Three bosons on a ring with a barrier

Three bosons (ħ = m = 1) move in the continuum on a ring of circumference 8, with −4 ≤ x ≤ 4, in the potential v(x) = 0.2χ[−0.25, 0.25], where χ is 1 on its interval and 0 elsewhere. They have the Rydberg-dressed repulsion w(r) = 2/[1 + r⁶] along the chord r = (8/π)|sin(πΔx/8)|. E is the lowest level without flux. What does a flux Φ of half a quantum do?

Bounds, including those on w and one-particle levels, are rounded outwards (lower ones down, upper ones up). Gaps come from the printed numbers.

The lowest one-particle levels are:
Φ | orbital | free wavenumber | energy to first order in v | certified at least
0 | 1 | 0 | 0 + 0.013 | 0.011
0 | 2, 3 | ±(1/4)π | 0.308 + 0.013 ± 0.012 | 0.308, 0.332
0 | 4, 5 | ±(1/2)π | 1.234 + 0.012 ± 0.011 | 1.234, 1.257
½ | 1, 2 | ±(1/8)π | 0.077 + 0.013 ± 0.012 | 0.077, 0.100
Dropping w gives E ≥ 3 × 0.011 = 0.033, and w ≥ w(8/π) ≥ 0.007 for each of three pairs raises that to 0.054.

A preliminary trial state gives E ≤ 0.9. Bazley's inequality w ≥ P[P(w + c)⁻¹P]⁻¹P − c holds for any projection P and shift c > 0. If P keeps the orbital products with energy under the cutoff 0.9 + 3c, all others stay at or above 0.9, and a finite matrix gives the bound. Projected singly, the pairs in the orbitals (1,1,1), even or odd under exchange, would trade means for harmonic means:
pair | number | ⟨w⟩ | 1/⟨1/(w + 0.3)⟩ − 0.3
(1,1) even | 3 | 0.553 | 0.165
First order is about 0.033 + 3 × 0.553 ≈ 1.692. The cutoff 1.8 keeps 16 states and gives 0.741. The best trial state's main configurations in the first eight orbitals have these uncertified weights.
orbitals | energy | in that matrix's lowest state | in the best trial state
(1,1,1) | 3 × 0.011 = 0.033 | 0.7657 | 0.6526
(1,2,2) | 0.011 + 2 × 0.308 = 0.627 | 0.1190 | 0.1207
(1,3,3) | 0.011 + 2 × 0.332 = 0.675 | 0.1046 | 0.1107
(2,3,4) | 0.308 + 0.332 + 1.234 = 1.874 | left out | 0.0426
(2,2,5) | 2 × 0.308 + 1.257 = 1.873 | left out | 0.0221
(3,3,5) | 2 × 0.332 + 1.257 = 1.921 | left out | 0.0192
(1,4,4) | 0.011 + 2 × 1.234 = 2.479 | left out | 0.0107
all others | – | 0.0107 | 0.0214

Rayleigh–Ritz gives upper bounds, and gaps are relative to w's effect, 0.857.
c | cutoff | states | lower | upper | gap | time
0.3 | 1.8 | 16 | 0.74 | 1.15 | 48% | 70 ms
1 | 3.9 | 47 | 0.877 | 0.893 | 1.9% | 80 ms
3 | 9.9 | 159 | 0.8869 | 0.8915 | 0.54% | 0.11 s
7 | 21.9 | 500 | 0.88991 | 0.89035 | 0.051% | 0.32 s
15 | 45.9 | 1423 | 0.890198 | 0.890224 | 0.0030% | 2.1 s
At the fixed cutoff 21.9, c = 0.35 gives 0.88651, c = 3.5 gives 0.88955, c = 7 gives 0.88991 and c = 7.7 gives only the omitted states' 21.9 − 3 × 7.7 = −1.2. Altogether 0.890198 ≤ E ≤ 0.890224.

The same method encloses the other state.
state | bound without w | main orbitals and weight | lower | upper | minus E
lowest level at Φ = ½ | 0.231 | (1,2,2), 47% | 1.109413 | 1.109439 | [0.219189, 0.219241]
The flux raises the ground state by between 0.219189 and 0.219241.

Other repulsions give:
w | ground state at Φ = 0 | at Φ = ½ | shift
0.2/[1 + r⁶] | [0.18051, 0.18054] | [0.40532, 0.40535] | [0.22478, 0.22484]
0.5/[1 + r⁶] | [0.35494, 0.35503] | [0.58107, 0.58116] | [0.22604, 0.22622]
1/[1 + r⁶] | [0.57912, 0.57935] | [0.80291, 0.80313] | [0.22356, 0.22401]
3/[1 + r⁶] | [1.10100, 1.10156] | [1.31734, 1.31789] | [0.21578, 0.21689]